A stack of four layers of electrons

Fermions with the Coulomb interaction fill parallel planes, each with density 1/(πr_s²) and a neutralizing background in that plane, with no tunnelling. In Hartree units, we bound the ground-state energy per particle, ε, for d = 0.3, 1 and 2.

Layer | Height z | Charge | r_s | Flavours | Principal masses
1 | 0 | −1 | 1 | 1 | 1
2 | d | −1 | 1.5 | 2 | 2
3 | 2d | −1 | 1 | 2 | 5, 45
4 | 3d | −1 | 1 | 2 | 1

Bounds on ε are rounded outwards (lower ones down, upper ones up). Gaps and the trial's gain come from the printed numbers.

A layer with ν flavours has kinetic energy at least t = 1/(ν m r_s²), and its Fermi sea has the exchange energy −8/(3π√ν r_s), with m the masses' geometric mean and exchange reduced by the ellipse. From above, each layer is independently a sea, a polarized sea or a crystal (a polarized determinant of Gaussians on a triangular lattice). Let x be its share of the particles.

Layer | Share x | t | Exchange | Best state | Kinetic | Potential
1 | 9/31 | 1.0000 | −0.849 | sea | 1.0000 | −0.8488
2 | 4/31 | 0.1111 | −0.400 | polarized | 0.2222 | −0.5659
3 | 9/31 | 0.0333 | −0.558 | crystal | 0.1595 | −0.9433
4 | 9/31 | 0.5000 | −0.600 | sea | 0.5000 | −0.6002
So Σxt = 0.4595 and ε ≤ −0.257.

From below (Onsager, Lieb–Narnhofer), smear each charge of layer i, and its background, over a ball of radius Rᵢ, and let zᵢⱼ be the layers' distances. By Newton's theorem that can only lower repulsion. The smeared energy is positive, once the self-energies 3x/(5R) are added. A sheet's potential is −2πn|z|, so unsmearing the backgrounds costs xᵢ⟨|zᵢⱼ + h − h′| − zᵢⱼ⟩/r_s,j² for each ordered pair of layers, h and h′ being heights in their balls. Within a layer that's 18xR/(35r_s²). For hollow shells 3/5 and 18/35 become 1/2 and 2/3.

d = 0.3 | 1 | 2 | 3 | 4
R | 0.77 | 0.69 | 0.68 | 0.73
R/r_s | 0.77 | 0.46 | 0.68 | 0.73
self-energy | 0.2262 | 0.1122 | 0.2562 | 0.2386
own background | 0.1150 | 0.0204 | 0.1015 | 0.1090
The overlap 3–4 (0.68 + 0.73 > 0.3) costs 0.0795, 1–2 (0.77 + 0.69 > 0.3) costs 0.0381, 2–3 (0.69 + 0.68 > 0.3) costs 0.0331, 1–3 (0.77 + 0.68 > 0.6) costs 0.0226, 2–4 (0.69 + 0.73 > 0.6) costs 0.0091 and 1–4 (0.77 + 0.73 > 0.9) costs 0.0040. So ε ≥ 0.4595 − 0.8332 − 0.3459 − 0.1864, which certifies −0.906.

d = 1 | 1 | 2 | 3 | 4
R | 1.01 | 1.06 | 0.93 | 0.97
R/r_s | 1.0 | 0.71 | 0.93 | 0.97
self-energy | 0.1725 | 0.0730 | 0.1873 | 0.1796
own background | 0.1508 | 0.0313 | 0.1389 | 0.1448
The overlap 3–4 (0.93 + 0.97 > 1) costs 0.0111, 1–2 (1.01 + 1.06 > 1) costs 0.0081 and 2–3 (1.06 + 0.93 > 1) costs 0.0065. The remaining overlap 2–4 costs less than 0.0001. So ε ≥ 0.4595 − 0.6124 − 0.4658 − 0.0258, which certifies −0.645.

d = 2 | 1 | 2 | 3 | 4
R | 1.07 | 1.54 | 1.07 | 1.08
R/r_s | 1.1 | 1.0 | 1.1 | 1.1
self-energy | 0.1628 | 0.0503 | 0.1628 | 0.1613
own background | 0.1598 | 0.0454 | 0.1598 | 0.1613
The overlap 1–2 (1.07 + 1.54 > 2) costs 0.0003 and 2–3 (1.54 + 1.07 > 2) costs 0.0003. The remaining overlap 3–4 costs less than 0.0001. So ε ≥ 0.4595 − 0.5372 − 0.5263 − 0.0007, which certifies −0.605.

ε ≥ | d = 0.3 | d = 1 | d = 2
equal shells | −0.974 (R = 0.57) | −0.691 (R = 0.78) | −0.654 (R = 0.9)
unequal shells | −0.971 | −0.690 | −0.646
unequal balls | −0.906 | −0.645 | −0.605
best gap/0.717, the trial's gain over Σxt | 91% | 54% | 49%